Using the spin of an open shell in a 2-RDM bound: 7 electrons in 7 orbitals of V(NH)Cl⁻

V(NH)Cl⁻, linear at the metal. It lies along z. Bond lengths in Å: V–N 1.70. We keep 7 electrons in 7 atom-centred combinations of ROHF/def2-SVP orbitals of the quartet, and freeze the other 42. They are 1 = dxz(V), 2 = px(N), 3 = dyz(V), 4 = py(N), 5 = sd(V), 6 = dxy(V), 7 = dx²−y²(V).

H = Σ h_pq E_pq + ½ Σ (pq|rs)(E_pq E_rs − δ_qr E_ps), where E_pq = a_p†a_q + b_p†b_q, and a and b annihilate up and down electrons. Our bounds are for this finite model, defined by these rounded integrals, with h_pq = h_qp, (pq|rs) = (qp|rs) = (rs|pq) and all others zero. All energies are in millihartree.
h11 = −2599, h22 = −2465, h33 = −2599, h44 = −2465, h55 = −2202, h66 = −2624, h77 = −2624, h12 = 26, h34 = 26
(11|11) = 680, (11|22) = 310, (11|33) = 628, (11|44) = 304, (11|55) = 499, (11|66) = 647, (11|77) = 647, (22|22) = 613, (22|33) = 304, (22|44) = 554, (22|55) = 266, (22|66) = 286, (22|77) = 286, (33|33) = 680, (33|44) = 310, (33|55) = 499, (33|66) = 647, (33|77) = 647, (44|44) = 613, (44|55) = 266, (44|66) = 286, (44|77) = 286, (55|55) = 426, (55|66) = 506, (55|77) = 506, (66|66) = 723, (66|77) = 692, (77|77) = 723
(12|12) = 8, (13|13) = 26, (14|14) = 1, (15|15) = 12, (16|16) = 27, (17|17) = 27, (23|23) = 1, (24|24) = 30, (25|25) = 4, (26|26) = 1, (27|27) = 1, (34|34) = 8, (35|35) = 12, (36|36) = 27, (37|37) = 27, (45|45) = 4, (46|46) = 1, (47|47) = 1, (56|56) = 25, (57|57) = 25, (67|67) = 15
(11|12) = 29, (11|34) = 27, (11|57) = 13, (22|12) = 3, (22|34) = 4, (22|57) = 2, (33|12) = 27, (33|34) = 29, (33|57) = −13, (44|12) = 4, (44|34) = 3, (44|57) = −2, (55|12) = 17, (55|34) = 17, (66|12) = 29, (66|34) = 29, (77|12) = 29, (77|34) = 29
(12|34) = 6, (13|14) = 1, (13|23) = 1, (13|24) = 3, (13|56) = 13, (14|23) = 1, (15|17) = −2, (15|25) = −1, (15|27) = −1, (15|36) = −2, (15|46) = −1, (16|26) = 2, (16|35) = −2, (16|37) = −12, (16|45) = −2, (16|47) = −1, (17|25) = −2, (17|27) = 2, (17|36) = 12, (17|46) = 1, (24|56) = 2, (25|27) = 1, (25|36) = −2, (25|46) = 1, (26|35) = −1, (26|37) = −1, (26|45) = 1, (26|47) = −1, (27|36) = 1, (27|46) = 1, (35|37) = 2, (35|45) = −1, (35|47) = 1, (36|46) = 2, (37|45) = 2, (37|47) = 2, (45|47) = −1

How cheaply can we narrow the window on the energy E of the lowest quartet, and how much comes from its spin alone? The variational 2-RDM (two-electron reduced density matrix) lower bound, or bootstrap, is a semidefinite program. Its unknowns are the one- and two-body moments (expectation values), and it minimizes ⟨H⟩ under conditions that the true state meets. The moments that it finds, the minimizer, need not be those of any state. They can be taken real, and averaged over spin rotations and the changes of orbitals' signs that leave H unchanged. For an open shell, averaging over rotations makes the program smaller but the bound weaker. We start with the sum rules ⟨N⟩ = 7, ⟨E_pq N⟩ = 7⟨E_pq⟩ and ⟨S²⟩ = 15/4, and with ⟨O†O⟩ ≥ 0 for every O that removes two electrons (the P condition), adds two (Q) or moves one (G). Our plan from the start is to take the state with Sz = S in place of the average over rotations. In the first step we compare that with some cheap conditions, and then we set a target for the gap. At each later step we try further conditions, going on to larger ones, up to a limit, if none gains much. We shortlist them by their results, and from that list keep the cheapest that meets the target, or else the cheapest that gains at least two thirds as much as the best.

For orbital 1, say, α1 = a1†a1, β1 = b1†b1, α1′ = 1 − α1, n1 = E11, m1 = 2 − n1, q1 = n1 − 1, S1 is its spin, and z1, s1 and d1 project on zero, single and double occupation. A configuration lists the number of electrons in each orbital. The upper bound comes from a truncated configuration-interaction (CI) trial state, here CI in the configurations 0202111, 0211111, 1102111, 1111111, 0220111, 2002111, 1212100, 1221100, 2112100, 1120111, 2011111 and 2121100, at −9220.490. Its main configurations, with their weights rounded down, are 0202111 34.9%, 0211111 28.1%, 1102111 28.1%, 1111111 5.8%, 0220111 1.0%, 2002111 1.0%. We build several such states with the help of full CI, which is affordable here, and pick one with a small error. Full CI also guides the search, by showing how much is left to gain. Numbers are computed in floating point unless they are called proved. Proved bounds are rounded outwards. Unproved energies and gains can be off by 1 in their last digit, as we round them so that they add up. Working uses the printed numbers, an expectation value given without working uses the unrounded moments, and a 0 may be a small number rounded.

Step 1. P, Q and G give −9231.348, which leaves a gap of 10.858. We show a few of the moments, rounded, in units of 10⁻⁴. We mostly pick ones that differ a lot from the trial state's, or that a test below depends on.
moment | meaning | trial state | minimizer
s5 | sd(V) singly occupied | 10000 | 9744
s7 | dx²−y²(V) singly occupied | 9939 | 9677
n3m4 | electrons in dyz(V) times holes in py(N) | 3902 | 4109
S1·S5 | spin correlation of dxz(V) and sd(V) | 272 | 346
S3·S6 | spin correlation of dyz(V) and dxy(V) | 311 | 439
E16E37 | electrons from dxy(V) to dxz(V) and from dx²−y²(V) to dyz(V) | 568 | 1353
E36E17 | electrons from dxy(V) to dyz(V) and from dx²−y²(V) to dxz(V) | −568 | −1353
Against the trial state, the minimizer changes the terms of H that move no electrons by −8.83. Among the others, it saves most on moving two electrons from dxy(V) and dx²−y²(V) to dxz(V) and dyz(V) (−3.77).

In this step we search separately for inequalities that involve the total spin, and reserve up to two numbered tests for them, even if other kinds of test promise more. To find the other numbered tests, we scan thousands of simple inequalities at the minimizer, and pick a few that it breaks, favouring short ones with a large estimated gain.

(1) While sd(V) holds one electron, the other orbitals have spin 1 or 2, to make 3/2 in all. Then S5·S = ½(S² + S5² − (S − S5)²) is 5/4 or −¾. So S5·S ≤ (5/4) s5.
⟨S5·S⟩ = ⟨¾ s5 + S1·S5 + S2·S5 + S3·S5 + S4·S5 + S5·S6 + S5·S7⟩ = ¾(9744) + 346 + (−282) + 346 + (−282) + 2409 + 2409 = 12254
⟨(5/4) s5 − S5·S⟩ = (5/4)(9744) − 12254 = −74, which is impossible. The trial state gives 19.7. Mixing in 74/93.7 ≈ 79% of the trial state would repair it, so alone it can close at most that much of the gap.

Erdahl's T2 condition is ⟨O†O + OO†⟩ ≥ 0 for any sum O of products of a creator followed by two annihilators. The three-body terms cancel.
(2) This tests the amplitude for moving two electrons from dxy(V) and dx²−y²(V) to dxz(V) and dyz(V) with the T2 operators u = E63a4, v = E64a3 and w = E17a4, writing (u,v) for ⟨u†v + vu†⟩.
(u,u) = ⟨½ n3 + ½ m4 − ½ n3m4 − ½ n3q6 + ½ m4q6 − 2 S3·S6⟩ = 1033
(v,v) = ⟨½ n3 + ½ m4 − ½ n3m4 − ½ n3q6 + ½ m4q6 − 2 S4·S6⟩ = 2732
(w,w) = ⟨1 − ½ n1 − ½ m4 + q7 + ½ n1m4 − ½ n1q7 − ½ m4q7 − 2 S1·S7⟩ = 5511
(u,v) = ⟨−¼ n3 − ¼ m4 + ¼ n3m4 + ¼ n3q6 − ¼ m4q6 − S3·S4 + S3·S6 + S4·S6⟩ = 1714
(u,w) = ⟨E36E17⟩ = −1353
(v,w) = ⟨−½ E36E17⟩ = 677
For O = 7u − 4v + 2w, (O,O) = 49(1033) + 16(2732) + 4(5511) − 56(1714) + 28(−1353) − 16(677) = −28327, which is impossible. The trial state gives 10548. So alone it can close at most 28327/38875 ≈ 73% of the gap.

(3) X = n3 − m4, the electrons in dyz(V) and py(N) less 2, takes integer values, so X² ≥ X.
⟨X⟩ = ⟨n3 − m4⟩ = 4044 − 3815 = 229
⟨X²⟩ = ⟨n3 + m4 + 2 d3 + 2 z4 − 2 n3m4⟩ = 4044 + 3815 + 2(101) + 2(94) − 2(4109) = 31
⟨½X(X − 1)⟩ = ½(31) − ½(229) = −99, which is impossible. The trial state gives 0.

T1 is like T2, but for products of three annihilators. Braces limit O to some orbitals. Three sets in braces give the orbitals for each of O's three factors. Doublet or quartet limits O to that spin.
A condition's cost is its number of Lagrange multipliers: one for an equation or inequality, and r(r + 1)/2 for each spin block with r rows, which makes 3724 for P, Q and G. Its least eigenvalue is that of its matrix at the current minimizer, in the moments' units, with a row for each distinct product of operators. Its gain is the rise in the bound when we add it and solve again.
Instead of averaging over rotations, we can take the member |ψ⟩ of the multiplet with Sz = S. Its up and down moments are then separate unknowns, the sum rules say that N↑ − 5, N↓ − 2 and S₊ = Σ a_p†b_p annihilate it, and each block has one change in Sz instead of one spin.
To search for good orbitals for a type of condition, we estimate the gains of many choices, solve with up to three of the most promising, and list the best. Other candidates may just take the orbitals of a numbered test. In all we solve with 16 conditions, and list 10.
condition | cost | least eigenvalue | gain
(1) alone | 1 | – | 0.071
(2) alone | 1 | – | 0.504
(1) for every choice of orbitals | 7 | – | 0.071
(3) for every choice of orbitals | 21 | – | 0.855
T2 on {1,6}†{4}{3,7} | 46 | −151 | 0.528
quartet T2 on {1,2,3,4} | 300 | 33 | 0.000
T2 on {1,2,7}†{3,4,5}{4,5,6} | 1074 | −160 | 1.766
T1 on {2,5}{1,3,5,6}{1,4,5,7} | 1506 | −118 | 2.369
doublet T1 on {1,3,6}{2,4,5}{2,3,4,7} | 1653 | −116 | 2.530
P, Q and G for Sz = S | 10675 | – | 9.974
Taking Sz = S gains most in this table, but we put a low cap on the others' cost. Adding all of T1 instead would gain 4.857 at a cost of 6958. As planned, we take Sz = S from now on, and the gap falls to 0.884. We set a target of 0.2.

Step 2. The unit is now 10⁻⁵.
moment | meaning | trial state | minimizer
n1q7 | electrons in dxz(V) times excess electrons in dx²−y²(V) | −754 | −833
q6q7 | excess electrons in dxy(V) times excess electrons in dx²−y²(V) | 612 | 521
α1 − β1 | spin density of dxz(V) | 8075 | 8689
α3 − β3 | spin density of dyz(V) | 8075 | 8689
S1·S3 | spin correlation of dxz(V) and dyz(V) | 367 | 628

(4) This tests the spins and occupations of dyz(V), dxy(V) and dx²−y²(V) with the T1 operators u = a3a6b7, v = a3b6a7 and w = a2a6b6.
(u,u) = ⟨α3α6β7 + α3′α6′β7′⟩ = ⟨1 − α3 − α6 − β7 + α3α6 + α3β7 + α6β7⟩ = 145
(v,v) = ⟨α3β6α7 + α3′β6′α7′⟩ = ⟨1 − α3 − β6 − α7 + α3β6 + α3α7 + β6α7⟩ = 145
(w,w) = ⟨α2α6β6 + α2′α6′β6′⟩ = ⟨α2′ − α2′α6 − α2′β6 + α6β6⟩ = 55
(u,v) = ⟨−a6†b7†b6a7⟩ = 219
(u,w) = ⟨a3†b7†b6a2⟩ = 4
(v,w) = ⟨−a3†a7†a6a2⟩ = 39
For O = 2u − 2v + w, (O,O) = 4(145) + 4(145) + 55 − 8(219) + 4(4) − 4(39) = −677, which is impossible. The trial state gives 0.

(5) X = α1 + α7 + β7 − 1 takes integer values, so X(X − 1) ≥ 0.
⟨½X(X − 1)⟩ = ⟨1 − α1 − α7 − β7 + α1α7 + α1β7 + α7β7⟩ = 100000 − 23077 − 99037 − 339 + 22144 + 235 + 4 = −70, which is impossible. The trial state gives 0.

We can ask that a few orbitals have a positive reduced density matrix, with only the electron numbers and spins that the other orbitals can complete. Its higher moments are new unknowns, shared with any other condition on those orbitals. Spin-resolved P, Q and G count only the part of O|ψ⟩ whose spin equals its Sz = M ≥ 0. With O′ = [S₊, O] and O″ = [S₊, O′], its squared norm is ⟨O†O⟩ − ⟨O′†O′⟩/(2M + 2) + ⟨O″†O″⟩/(2(2M + 2)(2M + 3)).
We solve with 14 conditions, and list 11.
condition | cost | least eigenvalue | gain
density matrix of {1,7} | 26 | – | 0.010
(5) for every choice of orbitals | 42 | – | 0.044
T1 on {6}{2,3}{6,7} | 78 | −78 | 0.048
T2 on {6,7} | 116 | −22 | 0.002
T1 on {1,6}{6,7}{3,6,7} | 326 | −111 | 0.250
T1 on {2,3,6,7} | 620 | −82 | 0.057
T1 on {1,3,6,7} | 620 | −112 | 0.257
T2 on {4,6,7}†{6,7}{1,6,7} | 1212 | −61 | 0.020
spin-resolved P | 1687 | −11 | 0.002
spin-resolved Q | 1687 | −139 | 0.078
spin-resolved G | 7301 | −91 | 0.140
We keep T1 on {1,6}{6,7}{3,6,7}, and the gap falls to 0.634.

Step 3.
moment | meaning | trial state | minimizer
q5q6 | excess electrons in sd(V) times excess electrons in dxy(V) | 0 | −38
α1 − β1 | spin density of dxz(V) | 8075 | 8211
α3 − β3 | spin density of dyz(V) | 8075 | 8252
S1·S3 | spin correlation of dxz(V) and dyz(V) | 367 | 542
E12 | an electron from px(N) to dxz(V) | −71276 | −71366

(6) This tests a diagonal element of T1 on sd(V) and dxy(V), with u = a5b5a6.
(u,u) = ⟨α5β5α6 + α5′β5′α6′⟩ = ⟨1 − α5 − β5 − α6 + α5β5 + α5α6 + β5α6⟩ = −16, which is impossible. The trial state gives 0.

We solve with 20 conditions, and list 12. From a long list like this one we also drop some at random, but never the best of all.
condition | cost | least eigenvalue | gain
(6) alone | 1 | – | 0.002
T1 on {5,6,7} | 92 | −16 | 0.006
T2 on {4,5} | 116 | −7.5 | 0.001
T1 on {6}{1,7}{3,4,6} | 230 | −56 | 0.016
T2 on {3,4}†{1,2}{1,2,5} | 548 | −73 | 0.056
T1 on {1,3,6,7} | 620 | −40 | 0.007
density matrices of {1,2,3}, {1,2,4}, {1,3,4} and {2,3,4} | 820 | – | 0.248
spin-resolved P | 1687 | −0.15 | 0.000
spin-resolved Q | 1687 | −107 | 0.028
T1 on {1,3,7}{2,3,6}{1,2,6,7} | 2272 | −68 | 0.034
T2 on {3,4}†{1,2}{1,2,5,6,7} | 2372 | −73 | 0.062
spin-resolved G | 7301 | −51 | 0.058
The last addition has cut the gain of T1 on {1,3,6,7} from 0.257 to 0.007. We keep the density matrices of {1,2,3}, {1,2,4}, {1,3,4} and {2,3,4}, and the gap falls to 0.386.

Step 4.
moment | meaning | trial state | minimizer
q5q7 | excess electrons in sd(V) times excess electrons in dx²−y²(V) | 0 | −36
α1 − β1 | spin density of dxz(V) | 8075 | 8254
α3 − β3 | spin density of dyz(V) | 8075 | 8289
S4·S5 | spin correlation of py(N) and sd(V) | −2644 | −2751
E73E16 | electrons from dyz(V) to dx²−y²(V) and from dxy(V) to dxz(V) | 0 | 899
Against the trial state, the minimizer changes the terms of H that move no electrons by +0.25. Among the others, it saves most on moving two electrons from dyz(V) and dxy(V) to dxz(V) and dx²−y²(V) (−0.22), then two electrons from dxz(V) and dxy(V) to dyz(V) and dx²−y²(V) (−0.21), then two electrons from dxy(V) and dx²−y²(V) to dxz(V) and dyz(V) (−0.09).

(7) This tests a diagonal element of T1 on sd(V) and dx²−y²(V), with u = a5b5a7.
(u,u) = ⟨α5β5α7 + α5′β5′α7′⟩ = ⟨1 − α5 − β5 − α7 + α5β5 + α5α7 + β5α7⟩ = 100000 − 99904 − 114 − 99066 + 20 + 98972 + 78 = −14, which is impossible. The trial state gives 0.

T2′ extends T2 by letting each of its two squares add its own single annihilators, on any of the same orbitals, to O.
We solve with 18 conditions, and list 12.
condition | cost | least eigenvalue | gain
(7) alone | 1 | – | 0.001
T1 on {5,7} | 6 | −14 | 0.001
density matrices of {2,3,5}, {2,4,5}, {3,4,5} and {4,5,7} | 820 | – | 0.009
T2 on {2,4,5} | 1422 | −8.3 | 0.002
spin-resolved Q | 1687 | −68 | 0.011
spin-resolved P | 1687 | −0.09 | 0.000
T1 on {1,3,5,6,7} | 2660 | −40 | 0.039
T2 on {3,4,6,7}†{1,6,7}{2,6,7} | 7080 | −41 | 0.016
spin-resolved G | 7301 | −45 | 0.029
T1 on {1,3,4,5,6,7} | 8610 | −77 | 0.068
T2′ on {1,2,3,4,6,7}†{1,6,7}{3,6,7} | 18888 | −85 | 0.039
all of T1 | 23016 | −96 | 0.127
We keep all of T1, and the gap falls to 0.259.

Step 5.
moment | meaning | trial state | minimizer
m2n3 | holes in px(N) times electrons in dyz(V) | 6360 | 6544
n1m4 | electrons in dxz(V) times holes in py(N) | 6360 | 6544
α1 − β1 | spin density of dxz(V) | 8075 | 8125
α3 − β3 | spin density of dyz(V) | 8075 | 8125
E12 | an electron from px(N) to dxz(V) | −71276 | −71321

condition | cost | least eigenvalue | gain
spin-resolved P | 1687 | 0 | 0.000
spin-resolved Q | 1687 | −24 | 0.004
T2 on {3,4,6,7}†{6,7}{1,3,6,7} | 5112 | −8.1 | 0.001
spin-resolved G | 7301 | −57 | 0.016
T2 on {2,3,4,5} | 8432 | −4.9 | 0.002
T1 on {1,3,4,5,6,7} | 8610 | 0 | 0.000
T1 on {1,2,3,4,5,6} | 8610 | 0.11 | 0.000
T2′ on {1,2,3,4,6} | 36960 | −8.7 | 0.033
T2 on {1,2,3,4,6,7}†{1,3,4,6,7}{1,3,4,6,7} | 47970 | −32 | 0.023
We keep T2′ on {1,2,3,4,6}, and the gap falls to 0.226.

Step 6.
moment | meaning | trial state | minimizer
m2n3 | holes in px(N) times electrons in dyz(V) | 6360 | 6501
n1m4 | electrons in dxz(V) times holes in py(N) | 6360 | 6501
α6 − β6 | spin density of dxy(V) | 98900 | 98857
α7 − β7 | spin density of dx²−y²(V) | 98900 | 98858
E12 | an electron from px(N) to dxz(V) | −71276 | −71319

condition | cost | least eigenvalue | gain
spin-resolved Q | 1687 | −10 | 0.002
spin-resolved P | 1687 | 0 | 0.000
spin-resolved G | 7301 | −46 | 0.005
T2 on {1,2,3,6,7} | 33350 | −9.2 | 0.004
T2 on {1,2,3,4,6,7}†{1,3,4,6,7}{1,3,4,6,7} | 47970 | −27 | 0.021
We keep T2 on {1,2,3,4,6,7}†{1,3,4,6,7}{1,3,4,6,7}, and the gap falls to 0.205.

We stop here, at our limit of six steps.

The bound falls short of the target. All three spin-resolved conditions, in place of our additions, would leave 0.705. Leaving out each addition in turn would lose 0.000, 0.007, 0.087, 0.031 and 0.021. For comparison, P, Q and G for Sz = S would leave 0.420 with all of T1 at a cost of 23016, or 0.158 with all of T2′ at a cost of 276276.

For the conditions that we kept, the Lagrange multipliers write H as a constant plus terms with nonnegative expectation values (a sum-of-squares certificate, too long to print). Rounding them and the trial state, checking in exact arithmetic and rounding the result outwards proves −9220.696 ≤ E ≤ −9220.490.
Evaluating the certificate in the trial state shows where the remaining gap is, rounded so as to add up: 0.009 in P, 0.011 in Q, 0.028 in G, 0.018 in the density matrices of {1,2,3}, {1,2,4}, {1,3,4} and {2,3,4}, 0.059 in all of T1, 0.060 in T2′ on {1,2,3,4,6} and 0.020 in T2 on {1,2,3,4,6,7}†{1,3,4,6,7}{1,3,4,6,7}. The other condition has under 0.001. Full CI gives −9220.632, so 0.142 of the gap is the trial state's own error.